A decomino in the magnetic field B = 2.5

· ■ ■ · ·
■ ■ ■ ■ ■
■ ■ ■ · ·

These unit squares have the origin at the picture's lower left corner. Bound the lowest eigenvalue λ₁ of the continuum (−i∇ − A)², with curl A = B and hard walls.

Bounds, including that on |A|, are rounded outwards (lower ones down, upper ones up). Percentages come from the printed bounds.

The flux is 2.5×10/2π = 3.98 quanta. Take A = B(−0.7y + 1, 0.3x − 0.6).

hull corner | A/B | squared
(3, 3) | (−1.1, 0.3) | 1.3
(1, 3) | (−1.1, −0.3) | 1.3
(0, 2) | (−0.4, −0.6) | 0.52
(0, 0) | (1, −0.6) | 1.36
(3, 0) | (1, 0.3) | 1.09
(5, 1) | (0.3, 0.9) | 0.9
(5, 2) | (−0.4, 0.9) | 0.97

So |A| ≤ 1.17B, and by the triangle inequality no √λₙ moves faster than 1.17 per unit of B. If the bound so carried for level n exceeds Ritz value n − 1, Lehmann–Goerisch restores tight lower bounds below n. Each step thus spends at least one level. At B = 0, where Lehmann–Goerisch starts the chain from Liu's bound on a higher level, 2.5888 ≤ λ₁ ≤ 2.5891. Each row carries one bound to the next field, checks it against the Ritz value below it, and encloses λ₁ there.

at the old B | new B | carried bound | Ritz | λ₁
λ₃₄ ≥ 53.13 | 0.02 | (√53.13 − 0.0234)² ≥ 52.78 | λ₃₃ ≤ 50.61 | 2.588 to 2.590
λ₃₁ ≥ 48.69 | 0.04 | (√48.69 − 0.0234)² ≥ 48.36 | λ₃₀ ≤ 47.27 | 2.588 to 2.590
λ₂₉ ≥ 45.54 | 0.06 | (√45.54 − 0.0234)² ≥ 45.22 | λ₂₈ ≤ 43.92 | 2.589 to 2.590
λ₂₆ ≥ 42.11 | 0.08 | (√42.11 − 0.0234)² ≥ 41.80 | λ₂₅ ≤ 41.16 | 2.589 to 2.590
λ₂₄ ≥ 39.98 | 0.1 | (√39.98 − 0.0234)² ≥ 39.68 | λ₂₃ ≤ 39.19 | 2.589 to 2.591
λ₂₃ ≥ 38.63 | 0.16 | (√38.63 − 0.0702)² ≥ 37.76 | λ₂₂ ≤ 36.97 | 2.591 to 2.593
λ₂₂ ≥ 36.63 | 0.18 | (√36.63 − 0.0234)² ≥ 36.34 | λ₂₁ ≤ 35.79 | 2.592 to 2.594
λ₂₁ ≥ 35.47 | 0.22 | (√35.47 − 0.0468)² ≥ 34.91 | λ₂₀ ≤ 34.49 | 2.594 to 2.595
λ₂₀ ≥ 34.14 | 0.44 | (√34.14 − 0.2574)² ≥ 31.19 | λ₁₉ ≤ 30.53 | 2.612 to 2.613
λ₁₈ ≥ 30.04 | 0.48 | (√30.04 − 0.0468)² ≥ 29.52 | λ₁₇ ≤ 29.20 | 2.616 to 2.618
λ₁₇ ≥ 28.99 | 0.58 | (√28.99 − 0.117)² ≥ 27.74 | λ₁₆ ≤ 27.51 | 2.629 to 2.630
λ₁₆ ≥ 27.27 | 0.62 | (√27.27 − 0.0468)² ≥ 26.78 | λ₁₅ ≤ 26.43 | 2.635 to 2.636
λ₁₅ ≥ 26.27 | 0.78 | (√26.27 − 0.1872)² ≥ 24.38 | λ₁₄ ≤ 24.09 | 2.662 to 2.663
λ₁₄ ≥ 23.91 | 0.84 | (√23.91 − 0.0702)² ≥ 23.22 | λ₁₃ ≤ 22.98 | 2.674 to 2.675
λ₁₃ ≥ 22.81 | 1 | (√22.81 − 0.1872)² ≥ 21.05 | λ₁₂ ≤ 20.81 | 2.709 to 2.710
λ₁₂ ≥ 20.75 | 1.06 | (√20.75 − 0.0702)² ≥ 20.11 | λ₁₁ ≤ 19.97 | 2.724 to 2.725
λ₁₁ ≥ 19.83 | 1.22 | (√19.83 − 0.1872)² ≥ 18.19 | λ₁₀ ≤ 18.09 | 2.767 to 2.769
λ₁₀ ≥ 18.00 | 1.44 | (√18.00 − 0.2574)² ≥ 15.88 | λ₉ ≤ 15.64 | 2.837 to 2.838
λ₈ ≥ 15.22 | 1.62 | (√15.22 − 0.2106)² ≥ 13.62 | λ₇ ≤ 13.55 | 2.901 to 2.903
λ₇ ≥ 13.45 | 1.78 | (√13.45 − 0.1872)² ≥ 12.11 | λ₆ ≤ 11.91 | 2.965 to 2.966
λ₆ ≥ 11.88 | 1.9 | (√11.88 − 0.1404)² ≥ 10.93 | λ₅ ≤ 10.86 | 3.016 to 3.017
λ₅ ≥ 10.76 | 2.04 | (√10.76 − 0.1638)² ≥ 9.712 | λ₄ ≤ 9.524 | 3.080 to 3.081
λ₄ ≥ 9.474 | 2.36 | (√9.474 − 0.3744)² ≥ 7.309 | λ₃ ≤ 7.231 | 3.239 to 3.241
λ₃ ≥ 7.190 | 2.5 | (√7.190 − 0.1638)² ≥ 6.338 | λ₂ ≤ 4.942 | 3.31609 to 3.31656

After 24 steps with 1331 quintic functions (13 s), 3.31609 ≤ λ₁ ≤ 3.31656, a width of 0.065% of the magnetic shift, which is about 3.31656 − 2.5888 = 0.72776. Also 4.939 ≤ λ₂ ≤ 4.942. The Landau bound λ₁ ≥ B reaches 75% of λ₁, and the diamagnetic bound, which is the field-free 2.5888, reaches 78%. Uncertified, the field-free state has the position covariance C ≈ [0.292, 0.061; 0.061, 0.261], so its shift B² det C/tr C ≈ 0.819 in the best linear gauge is 1.13 times the true one.